Two electrons in a prolate quantum dot

Two electrons in a trap with frequencies 2, 2 and 1 have the relative Hamiltonian H = p² + ¼[4(x² + y²) + z²] + λ/r on ℝ³, in oscillator units, with λ = 20. E₁ ≤ E₂ ≤ … are its singlet levels that are even in z, with angular momentum 0 about that axis.

Bounds, including ρ, are rounded outwards (lower ones down, upper ones up). Gaps come from the printed numbers.

At λ = 0, the levels (i + ½) + 2(j + 1), with i even and j = 0, 2, …, begin with 2.5 at (0, 0), 4.5 at (2, 0), 6.5 at (0, 2), 6.5 at (4, 0), 8.5 at (2, 2), 8.5 at (6, 0), 10.5 at (0, 4), 10.5 at (4, 2), 10.5 at (8, 0), 12.5 at (2, 4), 12.5 at (6, 2), 12.5 at (10, 0) and 14.5 at (0, 6). The tangent 20/r ≥ 30/3.43 − 10r²/3.43³ takes 0.991237 off each squared trap frequency, leaving modes 0.09361 and 1.73458. So E₁ ≥ 10.527 from 8.74636 + 0.5 × 0.09361 + 1 × 1.73458 and E₂ ≥ 10.714 from 8.74636 + 2.5 × 0.09361 + 1 × 1.73458.

Trial functions are rᵏ Y(l, m = 0) exp(−0.35r²), with θ the angle from the z axis and |l| ≤ k ≤ D. H sends rᵏ to [l(l + 1) − k(k + 1)]rᵏ⁻² + λrᵏ⁻¹ + (1.4k + 2.1)rᵏ + (0.51 − 0.75 cos²θ)rᵏ⁺², and between l = 0, 2 and 4, cos²θ has diagonal 1/3, 11/21, 39/77 and couplings √(4/45) and √(16/245).

Levels rise with λ, and if Eₙ₊₁ ≥ ρ, a state with mean η < ρ and variance σ² proves Eₙ ≥ η − σ²/(ρ − η). So start from E₁₃ ≥ 14.5, and raise λ while the Ritz value of E₁₂ (D = 28) stays under that.
λ | Ritz values just below η | η − σ²/(ρ − η) | from here on
4 | 12.09, 12.87, 13.69, 13.88 | 14.3592 − (2.0×10⁻⁷)/(14.5 − 14.3592) | E₁₂ ≥ 14.359
5 | 12.12, 12.49, 13.36, 13.98 | 14.2148 − (2.6×10⁻⁷)/(14.359 − 14.2148) | E₁₁ ≥ 14.214
5.5 | 11.25, 12.28, 12.68, 13.60 | 14.1216 − (6.1×10⁻⁸)/(14.214 − 14.1216) | E₁₀ ≥ 14.121
6.5 | 10.85, 11.72, 12.60, 13.08 | 14.0414 − (2.9×10⁻⁸)/(14.121 − 14.0414) | E₉ ≥ 14.041
8.5 | 11.14, 11.55, 12.61, 13.22 | 13.8645 − (4.4×10⁻⁸)/(14.041 − 13.8645) | E₈ ≥ 13.864
10 | 10.74, 11.71, 12.08, 13.23 | 13.6856 − (1.5×10⁻⁸)/(13.864 − 13.6856) | E₇ ≥ 13.685
11 | 9.98, 11.16, 12.07, 12.43 | 13.62602 − (1.22×10⁻⁸)/(13.685 − 13.62602) | E₆ ≥ 13.626
14 | 9.49, 11.08, 12.35, 13.10 | 13.4768 − (3.5×10⁻⁹)/(13.626 − 13.4768) | E₅ ≥ 13.476
15 | 9.82, 11.42, 12.73 | 13.4181 − (1.5×10⁻⁹)/(13.476 − 13.4181) | E₄ ≥ 13.418
16.5 | 10.30, 11.91 | 13.2747 − (1.2×10⁻⁹)/(13.418 − 13.2747) | E₃ ≥ 13.274
20 | 11.36 | 12.9881 − (2.6×10⁻¹⁰)/(13.274 − 12.9881) | E₂ ≥ 12.988

At λ = 20, take ρ = 12.988. The same inequality, Temple's, now bounds E₁ from the unrounded η and σ². E₁'s gap is relative to its Coulomb shift 8.86.
D | functions | E₁ | σ² for E₁ | gap | time
4 | 9 | [9.69, 11.96] | 2.3 | 26% | 9 ms
6 | 16 | [11.00, 11.50] | 0.74 | 5.6% | 10 ms
8 | 25 | [11.26, 11.38] | 0.18 | 1.4% | 10 ms
12 | 49 | [11.3533, 11.3557] | 0.0039 | 0.027% | 20 ms
16 | 81 | [11.355376, 11.355398] | 3.3×10⁻⁵ | 0.00025% | 40 ms
24 | 169 | [11.355395352, 11.355395353] | 7.1×10⁻¹⁰ | 1.1×10⁻⁸% | 0.11 s
Neither 4.5 nor 10.714 could have served as Temple's ρ for E₁. E₁'s trial state has weights 0.2147, 0.5141, 0.2169, 0.0467, 0.0068, 0.0008 in l = 0, 2, 4, 6, 8, 10, and under 0.0001 in each other l.